Bounds on the charge dispersion of a superconducting island with Josephson energy −15 cos φ + 5 cos 2φ + 3 cos 3φ

A superconducting island has H = 4(n − g)² + V in units of its charging energy e²/2C, with V = −15 cos φ + 5 cos 2φ + 3 cos 3φ. The phase φ has period 2π, and n = −i d/dφ counts Cooper pairs, with no cut-off. The offset charge is g. V has local minima of −13.2 at φ ≈ ±0.946; a local maximum of −7.00 at φ = 0; a local maximum of 17.0 at φ = π. Bound the charge dispersion, Δ, which is the ground energy at g = ½ minus that at g = 0.

Bounds, including derived ones, are rounded outwards (lower ones down, upper ones up). The relative width of Δ's interval comes from the printed numbers.

Gauging g away makes ψ periodic at g = 0 and antiperiodic at g = ½. Let E₀ be the lowest periodic level, and E₊ and E₋ the lowest even and odd antiperiodic ones, so that Δ = min(E₊, E₋) − E₀. In z = cos φ, V = 12z³ + 10z² − 24z − 5. Each of these states has the sign of a known function G, so μₜ = ∫zᵗ Gψ dφ are moments of a positive measure (Handy and Bessis). Write (H − E)Gh = GR, with primes for d/dz. Then ∫GRψ = 0 for h = zᵗ is their recursion, and their Hankel minors are nonnegative.
For E₀, with G = 1 and μ₀ = 1:
  R = (4z² − 4)h″ + 4zh′ + (12z³ + 10z² − 24z − 5 − E)h
  12μₜ₊₃ + 10μₜ₊₂ − 24μₜ₊₁ + [(4t² − 5) − E]μₜ − 4t(t − 1)μₜ₋₂ = 0
  μ₃ = (5 + E + 24μ₁ − 10μ₂)/12
  μ₄ = (−25 − 5E − 114μ₁ + 6Eμ₁ + 194μ₂)/72
  μ₅ = (773 + 97E + 2298μ₁ − 30Eμ₁ − 2086μ₂ + 36Eμ₂)/432
  μ₂μ₄ − μ₃² = (−25 − 10E − E² − 240μ₁ − 48Eμ₁ + 50μ₂ + 10Eμ₂ − 576μ₁² + 252μ₁μ₂ + 12Eμ₁μ₂ + 288μ₂²)/144 ≥ 0
For E₊, with G = cos(φ/2) and μ₀ = 1:
  R = (4z² − 4)h″ + (8z − 4)h′ + (12z³ + 10z² − 24z − 4 − E)h
  12μₜ₊₃ + 10μₜ₊₂ − 24μₜ₊₁ + [4(t² + t − 1) − E]μₜ − 4tμₜ₋₁ − 4t(t − 1)μₜ₋₂ = 0
  μ₃ = (4 + E + 24μ₁ − 10μ₂)/12
  μ₄ = (4 − 5E − 144μ₁ + 6Eμ₁ + 194μ₂)/72
  μ₅ = (556 + 97E + 2736μ₁ − 30Eμ₁ − 2410μ₂ + 36Eμ₂)/432
  μ₂μ₄ − μ₃² = (−16 − 8E − E² − 192μ₁ − 48Eμ₁ + 88μ₂ + 10Eμ₂ − 576μ₁² + 192μ₁μ₂ + 12Eμ₁μ₂ + 288μ₂²)/144 ≥ 0
For E₋, with G = sin(φ/2) and μ₀ = 1:
  R = (4z² − 4)h″ + (8z + 4)h′ + (12z³ + 10z² − 24z − 4 − E)h
  12μₜ₊₃ + 10μₜ₊₂ − 24μₜ₊₁ + [4(t² + t − 1) − E]μₜ + 4tμₜ₋₁ − 4t(t − 1)μₜ₋₂ = 0
  μ₃ = (4 + E + 24μ₁ − 10μ₂)/12
  μ₄ = (−44 − 5E − 144μ₁ + 6Eμ₁ + 194μ₂)/72
  μ₅ = (796 + 97E + 2160μ₁ − 30Eμ₁ − 2410μ₂ + 36Eμ₂)/432
  μ₂μ₄ − μ₃² = (−16 − 8E − E² − 192μ₁ − 48Eμ₁ − 8μ₂ + 10Eμ₂ − 576μ₁² + 192μ₁μ₂ + 12Eμ₁μ₂ + 288μ₂²)/144 ≥ 0

An h with R > 0 contradicts this, and so excludes E. For G = 1 and E = −6,
  h = z³ − 0.4z² − 3z − 1
  h′ = 3z² − 0.8z − 3
  h″ = 6z − 0.8
  R = 12z⁶ + 5.2z⁵ − 64z⁴ + 4.6z³ + 55.2z² − 15z + 2.2
R is positive for −1 < z < 1. Here h changes sign at z ≈ −0.368. Kept only where h < 0, so that hR < 0, the test function is a trial state of energy below E, so E₀ < −6.
For G = cos(φ/2) and E = −8.4,
  h = −z³ + 1.6z + 1.76
  h′ = −3z² + 1.6
  h″ = −6z
  R = −12z⁶ − 10z⁵ + 43.2z⁴ − 15.28z³ − 8.8z² + 1.6z + 1.344
R is positive for −1 < z < 1. As h > 0 too, the local energy E + R/h exceeds E, and E₊ > −8.4 (Barta).
The table has the best bounds found as more moments are used, each with an exactly checked h. Diagonalization guides the search for E.

moments up to | E₀ | E₊ | E₋ | Δ | seconds
z⁴ | [−11.9, −4.0] | [−12.1, −4.0] | [−7.3, 9.1] | ≤ 7.9 | 0.1
z⁶ | [−8.8, −6.6] | [−8.33, −7.62] | [−4.6, 0.3] | ≤ 1.18 | 0.1
z⁸ | [−8.26, −7.95] | [−8.19, −8.03] | [−3.10, −2.85] | ≤ 0.23 | 0.1
z¹⁰ | [−8.1101, −8.1029] | [−8.1035, −8.0971] | [−2.9582, −2.9521] | ≤ 0.013 | 0.2
z¹² | [−8.10667, −8.10631] | [−8.100570, −8.100529] | [−2.95547, −2.95481] | [0.005740, 0.006141] | 0.2
z¹⁶ | [−8.10649049, −8.10649027] | [−8.10055140, −8.10055126] | [−2.95516701, −2.95516694] | [0.00593887, 0.00593923] | 0.3

The last interval for Δ has a width of 6.1×10⁻⁵ times its midpoint. At g = ½ the ground state is even about φ = 0 in this gauge, and the first excitation energy lies in [5.14538425, 5.14538446].

The same method gives Δ as the capacitance is scaled, with V and the unit of energy kept.

factor | Δ
0.5 | [0.088626, 0.088721]
1 | [0.00593887, 0.00593923]
2 | [0.0001646610, 0.0001646641]
3 | [0.0000116620, 0.0000116665]